Weighted clusters for the spin-1/2 J–Q model on the diamond-decorated simple cubic lattice, J = (1, 1), Q = 5

Spins 1/2 sit on the infinite simple cubic lattice with every bond replaced by a bonded pair of sites, each joined to both its ends. Its 3D cell has seven sites (A, B1 to B6), and B1(0,1,0) is B1 shifted by (0,1,0) cells. Each cell's 15 bonds form two symmetry classes:
class 1, J₁ = 1: A–B1, A–B1(0,1,0), A–B2, A–B2(0,1,0), A–B3, A–B3(−1,0,0), A–B4, A–B4(−1,0,0), A–B5, A–B5(0,0,1), A–B6, A–B6(0,0,1) (making a connected net)
class 2, J₂ = 1: B1–B2, B3–B4, B5–B6 (making dimers)
H = Σ J Sᵢ·Sⱼ − Q Σ R counts each bond once, with Q = 5 and ħ = 1. Each cell has a term R on the rings A–B1(0,1,0)–A(0,1,0)–B2(0,1,0), A–B3–A(1,0,0)–B4 and A–B5(0,0,1)–A(0,0,1)–B6(0,0,1). On a ring 1–2–3–4, R = Π₁₂Π₃₄ + Π₁₄Π₂₃, with the singlet projector Πᵢⱼ = 1/4 − Sᵢ·Sⱼ. Bound the ground-state energy per site, e.

Bounds are rounded outwards (lower ones down, upper ones up). Unless stated otherwise, gaps and percentages come from the printed numbers.

Let c₁, c₂ be the means of ⟨S·S⟩ over each class and r that of ⟨R⟩ over the rings. Then e = (12/7)c₁ + (3/7)c₂ − (15/7)r. One bond has S·S = −3/4, 1/4 at total spin 0, 1, with levels −0.75, 0.25. R lies between 0 and 3/2. Term by term, e ≥ −(15/7) × 0.75 − (3/7) × 7.5 > −4.8215.

Any state bounds e from above. These repeat a unit along the given cell vectors, perhaps with commuting or disjoint gates on top, so that interval arithmetic can evaluate them on the infinite lattice.
optimized unit | repeated by | e ≤
seven unentangled spins | (1,0,0) (0,1,0) (0,0,1) | −1.3928
one 14-site cluster | (1,0,0) (0,1,0) (0,0,2) | −1.5530
one 14-site cluster joined by two 4-site gates | (1,0,0) (0,1,1) (0,1,−1) | −1.6472

For Anderson's cluster bound, spread one cell's total couplings, 12 for c₁, 3 for c₂ and −15 for r, over the matching terms in a cluster, to make an operator W. Averaged over its symmetry copies, ⟨W⟩ = 7e in the ground state, so e ≥ λ/7 for its lowest eigenvalue λ. The weights can be tuned, and other terms added with weights that cancel over equivalent places, since neither changes that average. These are six of 37 clusters tried with tuned weights, each the best trade-off of bound and simplicity in its size range, except V, picked as a weaker contrast:
I, a triangle with three of its eleven neighbours: A, B1, B2, A(0,−1,0), B1(0,1,0), B2(0,1,0)
II, B1 with its three neighbours and four further sites: B1, A(0,−1,0), B2, A, B3(0,−1,0), B6(0,−1,0), B3(−1,−1,0), B6(0,−1,1)
III, a triangle with seven of its eleven neighbours and one further site: A, B1, B2, A(0,−1,0), B1(0,1,0), B2(0,1,0), A(0,1,0), B3, B6, B3(−1,0,0), B6(0,0,1)
IV, A with eleven of its twelve neighbours and one further site: A, B1, B2, B1(0,1,0), B3, B6, B3(−1,0,0), B6(0,0,1), B4, B5, B4(−1,0,0), B5(0,0,1), A(0,−1,0)
V, a triangle with three of its eleven neighbours and seven further sites: A, B1, B2, A(0,−1,0), B1(0,1,0), B2(0,1,0), A(0,1,0), B1(0,−1,0), B2(0,−1,0), A(0,−2,0), B1(0,2,0), B2(0,2,0), A(0,2,0)
VI, A with eleven of its twelve neighbours and four further sites: A, B1, B2, B1(0,1,0), B3, B6, B3(−1,0,0), B6(0,0,1), B4, B5, B4(−1,0,0), B5(0,0,1), A(1,0,0), A(−1,0,0), A(0,0,1), A(0,0,−1)

The table has certified lower bounds on e, with the number of free weights in brackets. The gap is from a row's best bound to the best trial state's energy, relative to 1.3793, that state's depth below the infinite-temperature energy −15/56.
cluster | sites | bonds by class | equal weights | tuned weights | added pair terms | added four-site terms | gap | seconds
I | 6 | 6+2 | −3.8929 | −2.6074 (3) | none free | −2.5936 (6) | 69% | 0.2
II | 8 | 8+1 | −3.5560 | −2.3726 (4) | −2.2974 (5) | −2.2684 (9) | 45% | 0.4
III | 11 | 12+2 | −2.8399 | −2.0274 (4) | −1.9622 (8) | −1.9247 (43) | 20% | 2
IV | 13 | 13+5 | −3.7148 | −2.0940 (7) | −1.9114 (18) | not run | 19% | 2
V | 13 | 16+4 | −2.7694 | −2.4781 (5) | −2.4758 (12) | not run | 60% | 1
VI | 16 | 19+5 | −2.5454 | −1.7821 (7) | −1.7753 (22) | not run | 9.3% | 32
On VI, tuned weights close 85% of the gap from −2.5454 and added pair terms 0.76%. The 11 sites of III beat the 13 of V by 0.5511.

Number the sites of VI from 1 to 16. Each row's terms share its weight evenly.
for | terms | equal weight | mean in a ground state of that W | tuned weight
c₁ | 1–2 | 12/19 | 0.000 | 4.3
c₁ | 1–3 | 12/19 | 0.000 | 4.3
c₁ | 1–4 | 12/19 | −0.169 | 4.3
c₁ | 1–5, 1–6, 1–7, 1–8 | 48/19 | −0.256 | 7.7
c₁ | 1–9, 1–10, 1–11, 1–12 | 48/19 | −0.256 | 7.7
c₁ | 5–13, 6–16, 7–14, 8–15 | 48/19 | −0.499 | −8.2
c₁ | 9–13, 10–16, 11–14, 12–15 | 48/19 | −0.499 | −8.1
c₂ | 2–3 | 0.6 | −0.750 | 0.6
c₂ | 5–9, 6–10, 7–11, 8–12 | 2.4 | 0.250 | 2.4
r | 1–5–13–9, 1–12–15–8, 14–7–1–11, 16–10–1–6 | −15 | 0.936 | −15
Equal weights let c₁ be −0.499 on 9–13 but 0.000 on the equivalent 1–3. Tuning gives these two terms the weights −2.0 and 4.3, and both means become −0.281 in a mixture of the tuned W's lowest states. For total Sᶻ = 1, 2, 3, 4, 5, W's lowest levels are −12.4755, −12.4755, −12.4755, −12.4748, −12.4313, and no other sector goes below the least of them. With these rounded weights, interval Cholesky factorization proves W ≥ −12.4755, so e ≥ −1.7823. The table's −1.7821 comes from a separate certificate, with the weights tuned to seven decimals.

That optimum still tells apart operators that the lattice makes equivalent. Added terms equalize the sets (a), (b) and (c) in turn, each the best of up to four tried, using nine of the 15 further free weights.
set | added terms | mean just before its turn | weight
(a) | S·S on 2–4 | 0.250 | 1.14
(a) | S·S on 5–7, 6–8 | 0.238 | −0.54
(a) | S·S on 9–11, 10–12 | 0.238 | −0.6
(b) | S·S on 2–9, 2–10, 2–11, 2–12 | 0.242 | 1.96
(b) | S·S on 3–5, 3–6, 3–7, 3–8 | 0.244 | 2.78
(b) | S·S on 4–9, 4–10, 4–11, 4–12 | 0.241 | 1.89
(b) | S·S on 5–10, 5–12, 6–9, 6–11, 7–10, 7–12, 8–9, 8–11 | 0.239 | −6.63
(c) | S·S on 2–13, 2–14, 2–15, 2–16 | −0.203 | 0.12
(c) | S·S on 3–13, 3–14, 3–15, 3–16 | −0.196 | 0.14
(c) | S·S on 4–13, 4–14, 4–15, 4–16 | −0.212 | 0.11
(c) | S·S on 5–15, 5–16, 6–13, 6–14, 7–15, 7–16, 8–13, 8–14 | −0.231 | −0.19
(c) | S·S on 9–15, 9–16, 10–13, 10–14, 11–15, 11–16, 12–13, 12–14 | −0.229 | −0.18
The ten earlier weights are now 4.41, 4.26, 4.35, 7.7, 7.65, −8.16, −8.21, 0.05, 2.95, −15. With this rounding, W ≥ −12.4354, so e ≥ −1.7765, a gain of 0.0058. With unrounded weights, the three steps bring 56%, 27% and 17% of the gain. The table's −1.7753 comes from a separate certificate, with all 22 free weights tuned to seven decimals.

The best lower bound is the table's entry for VI with added pair terms, whose certificate isn't printed. So −1.7753 ≤ e ≤ −1.6472, which is 0.2544 to 0.3825 below the unentangled state's −1.3928. Diagonalizing 14 sites with periods (1,1,0) (1,0,1) (0,1,1) gives an uncertified −1.7622.
uncertified mean | optimum of cluster VI | best trial state | difference × coefficient in e
c₁ | −0.2816 | −0.2729 | 0.0149
c₂ | 0.2500 | 0.2478 | −0.0009
r | 0.6532 | 0.5999 | 0.1142
The last column adds up to 0.1282, which differs from cluster VI's gap of 0.1281 owing to rounding.

Retuning cluster III, without added terms, at other values of Q gives these bounds, beside its uncertified means:
Q | e ≥ | c₁ | c₂ | r
2 | −1.0934 | −0.22 | −0.23 | 0.71
3 | −1.4015 | −0.22 | −0.20 | 0.72
4 | −1.7128 | −0.23 | −0.14 | 0.73
6 | −2.3443 | −0.25 | −0.03 | 0.74
7 | −2.6627 | −0.25 | 0.004 | 0.74
9 | −3.3026 | −0.26 | 0.06 | 0.75
Used as a trial state at another Q, the original ground state has energy e + (−(3/7)r)(Q − 5), which can't be below that row's bound. Since e ≤ −1.6472, Q = 9 gives r ≤ (−3.3026 + 1.6472)/(−12/7) ≤ 0.966 and Q = 2 gives r ≥ (−1.0934 + 1.6472)/(9/7) ≥ 0.430.